The octupole polarizability of a two-scale Coulomb well, in two dimensions

One particle moves in the 2D continuum with H = −½∇² + V and V = −1/(6r) + [4/9 − 1/(3r)]/[1 + (1/3) exp(2r/3)]. The positive function ψ = exp(−r) + (1/3) exp(−r/3) solves Hψ = Eψ with E = −1/18, and so is the ground state. For W = r³ cos 3φ, bound α = 2⟨Wψ|(H − E)⁻¹|Wψ⟩/⟨ψ|ψ⟩ from both sides, using only averages in ψ. Bounds are rounded outwards. Widths are taken from the printed bounds; other table entries, intermediate steps and diagnostics use unrounded values.

As an exception, percentages come from the printed numbers.

The density ψ² has ⟨r⁴⟩ = 43005/224, ⟨r⁵⟩ = 105075/64, ⟨r⁶⟩ = 4303215/256, ⟨r⁷⟩ = 25501005/128 and ⟨r⁸⟩ ≈ 2.67318×10⁶. With u = rψ′/ψ, ⟨u²r⁴⟩ = 505125/256, ⟨u²r⁵⟩ = 2909295/128 and ⟨u²r⁶⟩ = 154030005/512, and by parts ⟨2urᵏ⟩ = −(k + 2)⟨rᵏ⟩. The angular factor Y = cos 3φ has mean square 1/2, and −r²∇²Y = 9Y.

For a trial response Fψ, the energy above E is ½⟨|∇F|²⟩, so Hylleraas's principle reads α ≥ ⟨4FW − |∇F|²⟩. With F = f(r)Y this is (1/2)⟨4fr³ − f′² − 9f²/r²⟩. The best multiple of r³ gives Kirkwood's α ≥ (1/2)×(4303215/128)²/(387045/112) ≈ 163500. Adding r⁴ gives the matrix [387045/112, 2206575/64; 2206575/64, 107580375/256] and source v = (4303215/128, 25501005/64), so f = 1.480 r³ + 0.8267 r⁴ and α ≥ (1/2)×379174 ≈ 189580.

From above, take any flow J that carries the induced charge, −∇·(ψ²J) = 2ψ²W. Then ⟨4FW − |∇F|²⟩ = ⟨|J|² − |J − ∇F|²⟩, so α ≤ ⟨|J|²⟩ (Thomson's principle), with no need for a gap. For J = aY r̂ + br∇Y, any a(r) fixes 9b = 2r⁴ + ra′ + (1 + 2u)a, and α ≤ (1/2)⟨a² + 9b²⟩. A purely angular flow gives α ≤ (2/9)⟨r⁸⟩ = 152074215/256 ≈ 594100. For a = cr², the bound is (1/18)[1.06927×10⁷ − 2×(21516075/128)c + Bc²], with B = 4×(505125/256) − 18×(43005/224) = 1987695/448. At c = 3346945/88342 it is α ≤ 240300. Two terms have B = [1987695/448, 1438245/32; 1438245/32, 140234625/256] and the source 5v, so a = 6.184 r² + 3.129 r³ and α ≤ 189920.

With n terms on each side (powers 3, 4, 5, 6, … in f, and one lower in a):
n | ms | α ≥ | α ≤ | width/α
1 | 1 | 163000 | 241000 | 41%
2 | 3 | 189580 | 189920 | 0.18%
3 | 5 | 189690 | 189830 | 0.074%
4 | 9 | 189723 | 189765 | 0.022%
6 | 21 | 189728.3 | 189735.0 | 0.0035%
8 | 36 | 189729.7 | 189734.4 | 0.0025%
12 | 84 | 189731.07 | 189731.43 | 0.00019%

Before rounding, the width is exactly ⟨|J − ∇F|²⟩. The flow accounts for 66% of it at n = 1 and 56% at n = 2. Kirkwood's value, 163528, is 14% too low. Read backwards with the last row, Unsöld's α ≤ 2⟨W²⟩/Δ limits the gap Δ from E to this channel's spectrum to at most 0.08860, which says less than the continuum's threshold, 1/18 above E.